Bound states of a tree with four attractive vertices and one lead

The wires are BE of length 1; AB, BC, CF, EH, FI of length 2; CD, FG of length 3. A half-infinite lead starts at G. A continuous ψ has the energy ∫ψ′² + Σαψ(vertex)², with α = −1 at A, C, E and G; α = 0 at D, F, H and I; α = 2 at B. Count the levels λ = −κ² below the continuum, and bound them.

Bounds on λ and κ are rounded outwards (lower ones down, upper ones up), and for the supersolution κ coth κℓ is rounded down and κ/sinh κℓ up. Percentages and factors come from the printed bounds, and are rounded up.

For given vertex values, named after the vertices, the least energy is approached with ψ linear on the wires and nearly constant on the leads:

−A²/2 + 4B² + C²/3 + D²/3 + E²/2 + 4F²/3 − 2G²/3 + H²/2 + I²/2 − AB − BC − 2BE − 2CD/3 − CF − EH − 2FG/3 − FI
= −(1/2)(A + B)² + (1/3)(D − C)² − (2/3)(G + F/2)² + (1/2)(H − E)² + (1/2)(I − F)² + (F − C/2)² − (1/4)(C + 2B)² + (11/2)(B − 2E/11)² − (2/11)E².

With four negative squares, there are exactly four negative levels.

Cutting every wire at its midpoint lowers all levels, and forcing ψ = 0 at a vertex's neighbours raises the lowest. Either way, each attractive vertex is left at the centre of a star, whose κ solves one equation.

vertex | cut star | pinned star
A | κ[tanh(κ)] = 1, κ ≤ 1.2 | κ[coth(2κ)] = 1, κ ≥ 0.957
C | κ[2 tanh(κ) + tanh(3κ/2)] = 1, κ ≤ 0.576 | unbound: Σ1/ℓ = 4/3 ≥ 1
E | κ[tanh(κ/2) + tanh(κ)] = 1, κ ≤ 0.888 | unbound: Σ1/ℓ = 3/2 ≥ 1
G | κ[1 + tanh(3κ/2)] = 1, κ ≤ 0.587 | κ[1 + coth(3κ)] = 1, κ ≥ 0.47

So −1.44 ≤ λ₁ ≤ −0.915.

For given vertex values, the least energy plus κ²∫ψ² is a quadratic form. Its matrix Q has the diagonal α + κ×(leads) + Σκ coth κℓ and the off-diagonals −κ/sinh κℓ. At κ = 0.98, (κ coth κℓ, κ/sinh κℓ) is (1.301, 0.857) for ℓ = 1; (1.019, 0.282) for ℓ = 2; (0.985, 0.104) for ℓ = 3. Rounded down and applied to (60, 4, 1, 1, 3, 1, 1, 1, 1), Q gives

A: 0.019×60 − 0.282×4 = 0.012
B: 5.339×4 − 0.282×(60 + 1) − 0.857×3 = 1.583
C: 2.023×1 − 0.282×(4 + 1) − 0.104×1 = 0.509
D: 0.985×1 − 0.104×1 = 0.881
E: 1.320×3 − 0.857×4 − 0.282×1 = 0.25
F: 3.023×1 − 0.282×(1 + 1) − 0.104×1 = 2.355
G: 0.965×1 − 0.104×1 = 0.861
H: 1.019×1 − 0.282×3 = 0.173
I: 1.019×1 − 0.282×1 = 0.737

Such a positive vector with no negative row (a supersolution) makes Q positive semidefinite, so λ₁ ≥ −0.9604. In general Q has one negative pivot for each level below −κ². Take the pivots from A to I.

At κ = 0.977 they are 0.017, 0.648, 1.89, 0.977, 0.110, 2.95, 0.956, 0.283, 0.989, and at 0.976 the negative one is E's −0.84, so −0.9546 ≤ λ₁ ≤ −0.9525.
At κ = 0.495 they are −0.346, 4.91, 0.819, 0.480, 0.537, 1.60, 0.0086, 0.309, 0.064, and at 0.494 the negative ones are A's −0.35 and I's −0.083, so −0.24503 ≤ λ₂ ≤ −0.24403.
At κ = 0.344 they are −0.423, 4.70, 0.551, 0.301, 0.386, 0.988, −0.292, 0.0070, 0.081, and at 0.343 the negative ones are A's −0.42, G's −0.29 and I's −0.15, so −0.11834 ≤ λ₃ ≤ −0.11764.
At κ = 0.2 they are −0.474, 4.57, 0.373, 0.108, 0.220, −1.80, −0.373, 0.159, 0.00062, and at 0.199 the negative ones are A's −0.47, F's −1.9, G's −0.38 and I's −0.018, so −0.04000 ≤ λ₄ ≤ −0.03960.

Against those upper bounds, κ² of the deepest cut stars overstates the binding energies by at most 52%, a factor of 3.3, a factor of 3.0 and a factor of 8.4, and the supersolution, with κ set just above the numerical ground state's, overstates the first by at most 0.83%.

With R the inverse of the zero-energy form's matrix, changing one α by −1/Rᵥᵥ makes that form singular, and a level passes through zero.

vertex | α | Rᵥᵥ | the count becomes
A | −1 | −2 | 3 for α ≥ −1/2
B | 2 | 0 | 4 for every α
C | −1 | −4 | 3 for α ≥ −3/4
D | 0 | −1 | 3 for α ≥ 1
E | −1 | −11/2 | 3 for α ≥ −9/11 ≈ −0.818
F | 0 | 0 | 4 for every α
G | −1 | −3/2 | 3 for α ≥ −1/3
H | 0 | −7/2 | 3 for α ≥ 2/7 ≈ 0.286
I | 0 | 2 | 5 for α < −1/2